The saturation field of a spin-(½, 1) Heisenberg strip with two sites, one triangle and one square per cell

Each cell n ∈ ℤ has spins aₙ and bₙ of lengths ½ and 1 (ħ = 1), and

H = H₀ − h Sᶻ_total, with H₀ = Σₙ [−aₙ·bₙ − bₙ·aₙ₊₁ + aₙ·aₙ₊₁ + bₙ·bₙ₊₂].

Bracket h_sat, the least h at which the polarized state is a ground state.

Bounds are rounded outwards (lower ones down, upper ones up), but values after ≈ are rounded to the nearest. Excesses come from the printed numbers, and the one after “up to” is rounded up.

The polarized state has ⟨H₀⟩ = −2 × 1/2 + 1/4 + 1 = 0.25 per cell. A magnon (one spin lowered by a step) of momentum k costs an eigenvalue of h + T, where the Hermitian matrix T has

T_aa = 1 + cos k, T_bb = −1 + 2 cos 2k, T_ab = −0.5√2 (1 + e^(−ik)).

With u = cos k, det(h + T) = h² + 4u²h + uh − 2h + 4u³ + 4u² − 4u − 4. This is h(h + 3) at k = 0 and h(h + 1) at k = π. Over all k, the largest root in h occurs at k ≈ 0.493π. Below it a magnon lowers the energy, so h_sat ≥ h₁ ≈ 3.23797.

For each spin let ν = s − Sᶻ and β = S⁺/√(2s). Then, summing the quadratic form over sites, H = const + β†(h + T)β + V, with

V = Σₙ [−ν(aₙ)ν(bₙ) − ν(bₙ)ν(aₙ₊₁) + ν(aₙ)ν(aₙ₊₁) + ν(bₙ)ν(bₙ₊₂) + (h − 1) ν(bₙ)(ν(bₙ) − 1)/2].

Magnons attract through ν(aₙ)ν(bₙ) and ν(bₙ)ν(aₙ₊₁), so h₁ might not suffice.

N magnons that change H₀ by E prove h_sat ≥ −E/N. A site named twice is lowered twice. On Bloch sums of the magnon pairs a₁b₁, b₁b₂, b₁b₄ and b₁b₆ with momentum π, H₀ changes by [[−1, 0.5√2, 0, 0], [0.5√2, −4, 2, 0], [0, 2, −2, 2], [0, 0, 2, −2]], with lowest level at most −5.6630, so h_sat ≥ 2.8315, not yet above h₁. Each row below limits the span from the first magnon to the last, in sites ordered a₁, b₁, a₂, …, which cramps the larger N.

N | greatest span | states | momentum | mean span | h_sat ≥ | above h₁?
2 | 48 | 97 | π | 14.2 | 3.2246 | no
3 | 24 | 600 | 0.51π | 14.3 | 3.0639 | no
4 | 12 | 644 | 0 | 8.1 | 2.5516 | no
5 | 8 | 404 | 0.67π | 5.2 | 2.0188 | no
6 | 6 | 144 | π | 4.2 | 1.5988 | no

From above, H is the sum of the translates of

K = −(1/2) (a₂·b₂ + a₃·b₃ + b₁·a₂ + b₂·a₃) + a₂·a₃ + b₁·b₃ − h[(1/2) (aᶻ₂ + aᶻ₃) + (1/3) (bᶻ₁ + bᶻ₂ + bᶻ₃)],

whose polarized state lies below all its states with 1, 2, 3 and 4 magnons beyond h ≈ 5.3892, 3.950, 2.750 and 2.131 respectively (no larger number needs more than the highest of these), so h_sat ≤ 5.390. Longer runs of sites, and added terms that cancel between translates, give these upper bounds:

best cluster tried of each length | equal shares | best terms added | excess over 3.2379 | time
b₁…b₃ | 5.390 | 3.260 | 0.68% | 0.1 s
a₁…b₃ | 5.308 | 3.259 | 0.65% | 0.2 s
a₁…a₄ | 5.204 | 3.258 | 0.62% | 0.4 s

So 3.2379 ≤ h_sat ≤ 3.258, which leaves open an excess of up to 0.62% over h₁. The upper bound comes from the row a₁…a₄, by a separate certificate that is not printed.

With coupling g on aₙ·aₙ₊₁ + bₙ·bₙ₊₂:

g | h₁ | reached at | best upper bound on a₁…a₄
0.25 | 0.4852 | k ≈ 0.439π | 0.5001
0.5 | 1.3598 | k ≈ 0.478π | 1.3881
1.5 | 5.1769 | k ≈ 0.497π | 5.1897
2 | 7.1404 | k ≈ 0.498π | 7.1490
3 | 11.0991 | k ≈ 0.499π | 11.1037